Nine impenetrable particles of unequal masses

Point particles of masses 4, 6, 4, 1, 6, 2, 4, 1 and 6 keep that order in a hard box of length 1. H = −Σ(1/mᵢ)∂ᵢ², and ψ vanishes at every contact, so this is a billiard in a 9-simplex. Bound its ground energy E, in units of π².

Bounds are rounded outwards (lower ones down, upper ones up). Percentages come from the printed bounds.

Equal masses m are free fermions with E = 285/m, and adding mass lowers E, so 95/2 ≤ E ≤ 285.

Let s₀, …, s₉ be the gaps. Their product φ is positive, and its local energy Hφ/φ, whose minimum is a lower bound (Barta), is 1/(2s₀s₁) + 1/(3s₁s₂) + 1/(2s₂s₃) + 2/(s₃s₄) + 1/(3s₄s₅) + 1/(s₅s₆) + 1/(2s₆s₇) + 2/(s₇s₈) + 1/(3s₈s₉). Apply AM–GM with the weights (5, 3, 3, 8, 2, 6, 2, 8, 4)/41. The resulting monomial is least at s = (5, 8, 6, 11, 10, 8, 8, 10, 12, 4)/82, so π²E ≥ 8×41³/(4⁴·5⁵·6⁶·8⁴²·10²⁰·11¹¹·12²³·18³·20⁵·24⁴)^(1/41), or E ≥ 64.03.

Dropping the kinetic energy of every (k + 1)-th particle turns it into a wall that may stand anywhere. A block between walls costs e/length², and by Hölder the blocks together cost at least (Σ∛e)³. Unequal blocks are triangles and tetrahedra, certified by finite elements. Their e and all cube roots are rounded down.

k | frozen particles | blocks' masses and e | cost
1 | 1, 3, 5, 7, 9 | (6) 1/6; (1) 1; (2) 1/2; (1) 1 | (0.550 + 1 + 0.793 + 1)³ ≥ 37.36
1 | 2, 4, 6, 8 | (4) 1/4; (4) 1/4; (6) 1/6; (4) 1/4; (6) 1/6 | (0.629 + 0.629 + 0.550 + 0.629 + 0.550)³ ≥ 26.65
2 | 1, 4, 7 | (6, 4) 1.031; (6, 2) 1.555; (1, 6) 2.475 | (1.010 + 1.158 + 1.352)³ ≥ 43.61
2 | 2, 5, 8 | (4) 1/4; (4, 1) 2.812; (2, 4) 1.821; (6) 1/6 | (0.629 + 1.411 + 1.221 + 0.550)³ ≥ 55.34
2 | 3, 6, 9 | (4, 6) 1.031; (1, 6) 2.475; (4, 1) 2.812 | (1.010 + 1.352 + 1.411)³ ≥ 53.71
3 | 1, 5, 9 | (6, 4, 1) 5.678; (2, 4, 1) 7.895 | (1.784 + 1.991)³ ≥ 53.79
3 | 2, 6 | (4) 1/4; (4, 1, 6) 5.466; (4, 1, 6) 5.466 | (0.629 + 1.761 + 1.761)³ ≥ 71.52
3 | 3, 7 | (4, 6) 1.031; (1, 6, 2) 7.398; (1, 6) 2.475 | (1.010 + 1.948 + 1.352)³ ≥ 80.06
3 | 4, 8 | (4, 6, 4) 3.132; (6, 2, 4) 3.962; (6) 1/6 | (1.463 + 1.582 + 0.550)³ ≥ 46.46

Each particle moves in k of its k + 1 rows, so E ≥ 37.36 + 26.65 ≥ 64.01, E ≥ (43.61 + 55.34 + 53.71)/2 ≥ 76.33 and E ≥ (53.79 + 71.52 + 80.06 + 46.46)/3 ≥ 83.94. From above, try Πsᵃ, with a power a for each gap.

gap | adjacent Σ1/m | a | Σ(1/m)/(2a − 1) | mean s
s₀ | 1/4 | 1 | 1/4 | 3/39 = 0.077
s₁ | 1/4 + 1/6 = 5/12 | 5/4 | 5/18 | 3.5/39 = 0.090
s₂ | 1/6 + 1/4 = 5/12 | 5/4 | 5/18 | 3.5/39 = 0.090
s₃ | 1/4 + 1 = 5/4 | 7/4 | 1/2 | 4.5/39 = 0.115
s₄ | 1 + 1/6 = 7/6 | 7/4 | 7/15 | 4.5/39 = 0.115
s₅ | 1/6 + 1/2 = 2/3 | 3/2 | 1/3 | 4/39 = 0.103
s₆ | 1/2 + 1/4 = 3/4 | 3/2 | 3/8 | 4/39 = 0.103
s₇ | 1/4 + 1 = 5/4 | 7/4 | 1/2 | 4.5/39 = 0.115
s₈ | 1 + 1/6 = 7/6 | 7/4 | 7/15 | 4.5/39 = 0.115
s₉ | 1/6 | 1 | 1/6 | 3/39 = 0.077

With Σ(2a + 1) = 39 and the fourth column's sum, Dirichlet's integral gives π²E ≤ 38×37×(1301/360)/4. A polynomial factor improves on it:

degree | terms | E ≤ | excess over 83.94 | time
0 | 1 | 128.8 | 53% | 5 ms
1 | 10 | 126.7 | 51% | 4 ms
2 | 55 | 116.0 | 38% | 8 ms
3 | 220 | 113.0 | 35% | 70 ms

So 83.94 ≤ E ≤ 113.0, where the lower bound is that of k = 3. The last trial state has the mean gaps (0.073, 0.085, 0.086, 0.122, 0.120, 0.101, 0.105, 0.122, 0.120, 0.066).